Exact dimer ground states of the spin-(3/2, 3/2, 5/2) diamond chain

Each cell n ∈ ℤ has spins aₙ, bₙ and cₙ of lengths 3/2, 3/2 and 5/2 (ħ = 1), in that order. With Tₙ = aₙ + bₙ,

H = D + λV, D = Σₙ 0.5 Tₙ², V = Σₙ [cₙ·Tₙ₊₁ + cₙ·Tₙ].

Singlets on these dimers have energy 0. Bracket the range −λ₋ ≤ λ ≤ λ₊ in which no state is lower.

If C is a spin, or a sum of spins, outside a dimer of total spin T, and has length at most ℓ, then −r T²/2 ≤ C·T ≤ ℓ T²/2, with r = 1 for ℓ = ½ and ℓ + 1 otherwise, the triplet being the worst case. H ≥ 0 as long as each dimer's term in D pays for its terms in λV.

For λ > 0, the terms of V, grouped by dimer, obey (cₙ₋₁ + cₙ)·Tₙ ≥ −6 Tₙ²/2, so λ₊ ≥ 1/6.

Any state with ⟨λV⟩ < 0 wins once |λ| > ⟨D⟩/|⟨V⟩|. Trial states that gained little or nothing are left out. As a product state that repeats every two cells, couple a₁ with b₁ to a singlet, so that ⟨a₁·b₁⟩ = −15/4; couple c₁ with a₂ to total spin 1, pointing up, so that ⟨c₁·a₂⟩ = −21/4, ⟨cᶻ₁⟩ = 7/4 and ⟨aᶻ₂⟩ = −3/4; likewise c₂ with b₂, pointing up. Per cell this has ⟨D⟩ = 69/32 and ⟨V⟩ = −105/16, so λ₊ ≤ 23/70 ≈ 0.3286. The best state of a finite run, with singlets and unpolarized lone spins elsewhere, gives λ₊ ≤ 2/7 on a₁b₁c₁ (total spin 3/2) and 1/6 on c₁…c₂ (4). So λ₊ = 1/6 exactly. The upper bound comes from the finite run c₁…c₂, by a separate certificate that is not printed.

For λ < 0, the terms of −V, grouped by dimer, obey −(cₙ₋₁ + cₙ)·Tₙ ≥ −5 Tₙ²/2, so λ₋ ≥ 1/5.

As a product state that repeats every cell, point a₁, b₁, c₁ up. Per cell this has ⟨D⟩ = 6 and ⟨V⟩ = 15, so λ₋ ≤ 2/5. Finite runs give λ₋ ≤ 1/5 on c₁…c₂ (total spin 6). So λ₋ = 1/5 exactly. The upper bound comes from the finite run c₁…c₂, by a separate certificate that is not printed.